Slowest relaxation of a stirred mixture of 3 species

N particles react by
2A ⇌ A + C, k = 3 forward, 1 back
2A ⇌ B + C, k = 6 forward, 1 back
A + C ⇌ 2B, k = 4 forward, 3 back
B + C ⇌ 2C, k = 3 forward, 2 back
at rates k·nn′/N, or k·n(n − 1)/N for like reactants. Bound the master equation's least nonzero decay rate Δ, over all compositions, as N → ∞.

All bounds are rounded outwards (lower ones down, upper ones up). The percentage width comes from the printed bounds.

Write dp/dt = −Hp/N. Detailed balance holds at A:B:C = 1:2:3, so H is similar to a sum of positive terms hᵢⱼ, one for each pair of particles. Two particles: H = [[18,−1,0,−1,0], [−6,5,−6,0,0], [0,−4,6,0,0], [−12,0,0,4,−4], [0,0,0,−3,4]] on AA,AC,BB,BC,CC; and H = 0 on any other pair. So a pair term has norm at most 19.307.

Upper bounds. The fractions obey a′ = −15a² − 3ac + 3b² + 2bc, b′ = 6a² + 8ac − 6b² − 4bc + 2c², c′ = 9a² − 5ac + 3b² + 2bc − 2c². Near an equilibrium, linear observables are eigenfunctions up to an error of order 1/√N, so each nonzero eigenvalue x of the linearized dynamics is at least Δ. Its matrix is minus the Jacobian. For example, by composition A:B:C,
1:2:3 has [[39,−18,−1], [−36,36,−12], [−3,−18,13]]/6, x(3x² − 44x + 126) = 0, so Δ ≤ (22 − √106)/3 ≤ 3.9015.

Lower bounds. H² sums products of pair terms that coincide (≥ 0), share one particle (T) or are disjoint (R ≥ 0). If T + tR ≥ κH for n particles and some fixed t, averaging over the n-subsets of N particles gives T + tR(n − 3)/(N − 3) ≥ κH(N − 2)/(n − 2). For large N the left side is at most H², so Δ ≥ κ/(n − 2). For n = 3, κ is the least generalized eigenvalue away from the zero mode. On the class of connected states on which H acts:
AAA,AAB,AAC,ABB,ABC,ACC,BBB,BBC,BCC,CCC: H = [[54,0,−2,0,−1,0,0,0,0,0], [0,18,0,0,−1,0,0,−2,0,0], [−18,0,28,−6,0,−2,0,0,−2,0], [0,0,−8,6,0,0,0,0,0,0], [−36,−6,0,0,9,−4,−18,0,0,0], [0,0,−6,0,−3,14,0,−6,0,0], [0,0,0,0,−4,0,18,0,0,0], [0,−12,0,0,0,−8,0,14,−4,0], [0,0,−12,0,0,0,0,−6,12,−12], [0,0,0,0,0,0,0,0,−6,12]], T = [[1962,6,−118,6,−41,4,18,0,4,0], [36,12,0,0,−4,20,0,−20,4,0], [−1062,0,452,−138,18,−38,0,18,−36,12], [72,0,−184,24,0,16,0,0,16,0], [−1476,−24,72,0,112,−60,−288,24,0,0], [108,90,−114,36,−45,130,54,−102,24,0], [144,0,0,0,−64,16,216,0,0,0], [0,−120,72,0,24,−136,0,152,−72,48], [216,36,−216,72,0,48,0,−108,156,−192], [0,0,36,0,0,0,0,36,−96,132]], κ = −8.564
That proves nothing.

Lower bounds on Δ as n grows. Knabe's version uses only the n-particle gap ε and the pair term's norm, and the other columns are κ/(n − 2):
n | largest matrix | gap ε of H ≥ | Knabe (ε − 19.307)/(n − 2) | t = 0 | t = 1 | t = 100 | seconds
3 | 10 | 2.619 | none | fails (≈ −8.6) | fails (≈ −8.6) | fails (≈ −8.6) | 0.01
4 | 15 | 6.641 | none | fails (≈ −2.9) | fails (≈ −1.4) | 1.69 | 0.01
5 | 21 | 10.65 | none | fails (≈ −0.70) | 0.256 | 3.72 | 0.02
7 | 36 | 18.7 | none | 0.658 | 1.55 | 3.837 | 0.02
10 | 66 | 30.76 | 1.43 | 1.33 | 2.37 | 3.868 | 0.03
15 | 136 | 50.56 | 2.40 | 1.79 | 2.94 | 3.883 | 0.08
25 | 351 | 89.78 | 3.06 | 2.12 | 3.35 | 3.8916 | 0.7

So 3.8916 ≤ Δ ≤ 3.9015, a width of 0.25% of the upper bound. A worst state (uncertified) at n = 25, t = 100 has mean composition 17:33:50%, against 17:33:50% for the best equilibrium above.